Sums of squares for the gap of a 5-state chain with a matrix-product ground state

On an infinite chain with the states |0⟩, |1⟩, |2⟩, |3⟩, |4⟩, Ω has amplitudes ⋯A(s₁)A(s₂)⋯, where
A(0) = [[0,0,0], [1,0,−1], [0,1,0]]
A(1) = [[0,0,1], [0,−1,0], [−1,0,1]]
A(2) = [[1,0,−1], [0,−1,0], [−1,0,0]]
A(3) = [[0,1,0], [1,0,−1], [0,0,0]]
A(4) = [[1,0,−1], [0,0,0], [1,0,1]]
In H = Σhᵢ, each h = 3P₁ + 2P₂ acts on 2 adjacent sites. The P's project on the spans of these vectors:
P₁: |21⟩ + |30⟩ − |42⟩; |00⟩ − |03⟩ − |30⟩ + |33⟩; |14⟩ + |21⟩ + |24⟩ − |33⟩ − |41⟩; |11⟩ − |12⟩ + |21⟩ − |22⟩ + |24⟩ + |41⟩; 2|00⟩ + |03⟩ + |12⟩ + |41⟩; |00⟩ + |11⟩ − |12⟩ − |14⟩ + |22⟩ + |41⟩ − |42⟩; 2|11⟩ − |12⟩ − |21⟩ + |30⟩ + |33⟩; |11⟩ + |12⟩ − |22⟩ − |24⟩ + |30⟩ + |41⟩ + |42⟩ + |44⟩
P₂: |04⟩ − |34⟩; |01⟩ − |23⟩ − |32⟩; |01⟩ − |31⟩ + |40⟩; |02⟩ − |32⟩ + |40⟩; |13⟩ − |20⟩ + |40⟩; |10⟩ − |23⟩ − |40⟩ − |43⟩; |01⟩ + |04⟩ + |10⟩ + |23⟩ + |31⟩ + |40⟩; |02⟩ + |13⟩ + |20⟩ − |23⟩ − |31⟩ + |43⟩
Bound the bulk gap Δ.

All bounds are rounded outwards (lower ones down, upper ones up). The percentage width comes from the printed bounds.

The entries of A(s₁)A(s₂) give the 2-site states that occur in Ω:
(1,1): −|11⟩ − |12⟩ + |14⟩ + |21⟩ + 2|22⟩ + |30⟩ + |33⟩ + |41⟩ + 2|42⟩
(1,2): |10⟩ − |20⟩ + |23⟩ − |31⟩ − |32⟩ − |40⟩ + |43⟩
(1,3): |11⟩ + |14⟩ − |22⟩ − 2|24⟩ − |30⟩ − |33⟩ − |42⟩ − 2|44⟩
(2,1): |01⟩ + 2|02⟩ − |10⟩ − |13⟩ − |20⟩ − |23⟩ + |31⟩ + 2|32⟩
(2,2): −|00⟩ + |03⟩ + |11⟩ + |12⟩ + |21⟩ + |22⟩ − |30⟩ + |33⟩
(2,3): −|02⟩ − 2|04⟩ + |10⟩ + |13⟩ + |20⟩ + |23⟩ − |32⟩ − 2|34⟩
(3,1): |00⟩ + |03⟩ − |11⟩ − 2|12⟩ − |22⟩ − |24⟩ − |41⟩ + 2|44⟩
(3,2): −|01⟩ − |02⟩ + |10⟩ − |13⟩ − |23⟩ + |40⟩ + |43⟩
(3,3): −|00⟩ − |03⟩ + |12⟩ + 2|14⟩ − |21⟩ + |22⟩ + |24⟩ + 2|41⟩ − |42⟩
They span 9 of 25 dimensions. Products of length 2 span all 3×3 matrices and 3 sites have exactly 9 zero-energy states. So on any longer stretch those differ only by their end indices, and Ω is the infinite chain's only one.

The transfer map E(X) = ΣA(s)XA(s)ᵀ is [[2,−2,1,−2,3], [0,1,0,−1,0], [2,−2,2,−2,2], [0,−1,0,1,0], [3,0,1,0,2]] on X₁₁,X₁₃,X₂₂,X₃₁,X₃₃ and [[−1,1,−1,0], [1,−1,0,−1], [1,2,−1,−1], [2,1,−1,−1]] on X₁₂,X₂₁,X₂₃,X₃₂. From (x + 1)x(x − 1)(x − 2)(x − 6)(x² + 2x − 1)(x² + 2x + 3) = 0 its top eigenvalue is λ = 6, with left eigenvector L = [[2,0,−1], [0,1,0], [−1,0,2]] and right R = diag(1, 1, 1). The next in modulus is −2.41, so the correlation length is 1.10.

One site has density matrix [[4,0,0,1,0], [0,5,3,0,−1], [0,3,9,0,3], [1,0,0,4,0], [0,−1,3,0,8]]/30. A single mode Σₓe^(ikx)(Oₓ − ⟨O⟩)Ω is orthogonal to Ω, so Δ is at most its energy f/S, where f and S are the Fourier sums over all x of ⟨O₀†HOₓ⟩ and of the connected Cₓ = ⟨O₀†Oₓ⟩. The 9 best distinct bounds from the |s⟩⟨t|, with k the best multiple of π/2 or π/3 for each O:
O | ⟨O⟩ | C₀, C₁, C₂ | f | k | S | Δ ≤
|0⟩⟨2| | 0 | 3/10, −1/45, 1/540 | 0.834 + 0.0954 cos k | π | 0.339 | 2.18
|0⟩⟨4| | 0 | 4/15, 0, 1/135 | 0.732 + 0.0614 cos k | π | 536/1863 | 2.34
|1⟩⟨4| | −1/30 | 239/900, 11/225, 23/1800 | 0.927 + 0.0166 cos k | 0 | 0.403 | 2.35
|2⟩⟨0| | 0 | 2/15, −1/45, 1/540 | 0.364 + 0.0181 cos k | π | 536/3105 | 2.01
|2⟩⟨3| | 0 | 2/15, −1/30, 17/1080 | 0.374 − 0.0343 cos k | π | 793/3105 | 1.60
|3⟩⟨2| | 0 | 3/10, −1/30, 17/1080 | 0.853 + 0.00218 cos k | π | 0.422 | 2.02
|3⟩⟨4| | 0 | 4/15, 0, −1/270 | 0.7171 + (313/3771) cos k | π | 0.2607 | 2.44
|4⟩⟨0| | 0 | 2/15, 0, 1/135 | 0.351 + 0.00557 cos k | π | 0.154 | 2.25
|4⟩⟨1| | −1/30 | 149/900, 11/225, 23/1800 | 0.438 + 0.0668 cos k | 0 | 0.303 | 1.67
Optimizing a plane wave of one tensor B that replaces the A's on 1, 2, 3 sites (36, 180, 900 parameters, 7 s) gives Δ ≤ 0.556, 0.511, 0.507 at k = π.

Lower bounds. Let εₘ be the least nonzero level of m consecutive terms with open ends. Terms more than 1 apart commute, so their products are ≥ 0, and ‖h‖ ≤ 3. Squaring the block and adding its translates, as Knabe did, then gives Δ ≥ (mεₘ − 3)/(m − 1), which no length below makes positive. More flexibly, a semidefinite program makes Σᵢⱼhᵢhⱼ/(m − |i − j|) − γΣhᵢ/m + Y⊗1 − 1⊗Y ≥ 0 on the block, where Y acts on the excited states of m − 1 terms, within each class of strings that they connect. Over all translates Y cancels and only distant products are missing, so H² ≥ γH and Δ ≥ γ.
m | largest matrix | εₘ ≥ | unknowns in Y | γ | seconds
2 | 63 | 0.4072 | 72 | fails (≈ −0.59) | 0.09
3 | 313 | 0.4795 | 3422 | 0.440 | 17

What mattered at m = 3. Each version of that inequality is limited by a worst block state (uncertified), whose products at distance 0, 1, … add up to about the best γ, in units of its energy. With Y = 0 it has 39, 51, 10% of its energy on successive terms, whereas Y forces equal shares.
version | % of its energy in the leading parts of h | products by distance | γ
Y = 0 | P₁: 53, P₂: 47 | 2.531, −3.063, 0.126 | none
no products beyond distance 1 | P₂: 55, P₁: 45 | 2.451, −2.524 | none
full | P₂: 62, P₁: 38 | 2.382, −2.104, 0.163 | 0.440
The best trial state puts 39, 61% of its energy in P₁, P₂.

So 0.440 ≤ Δ ≤ 0.507, a width of 13% of the upper bound. A ring of 6 sites has gap 0.507 (uncertified).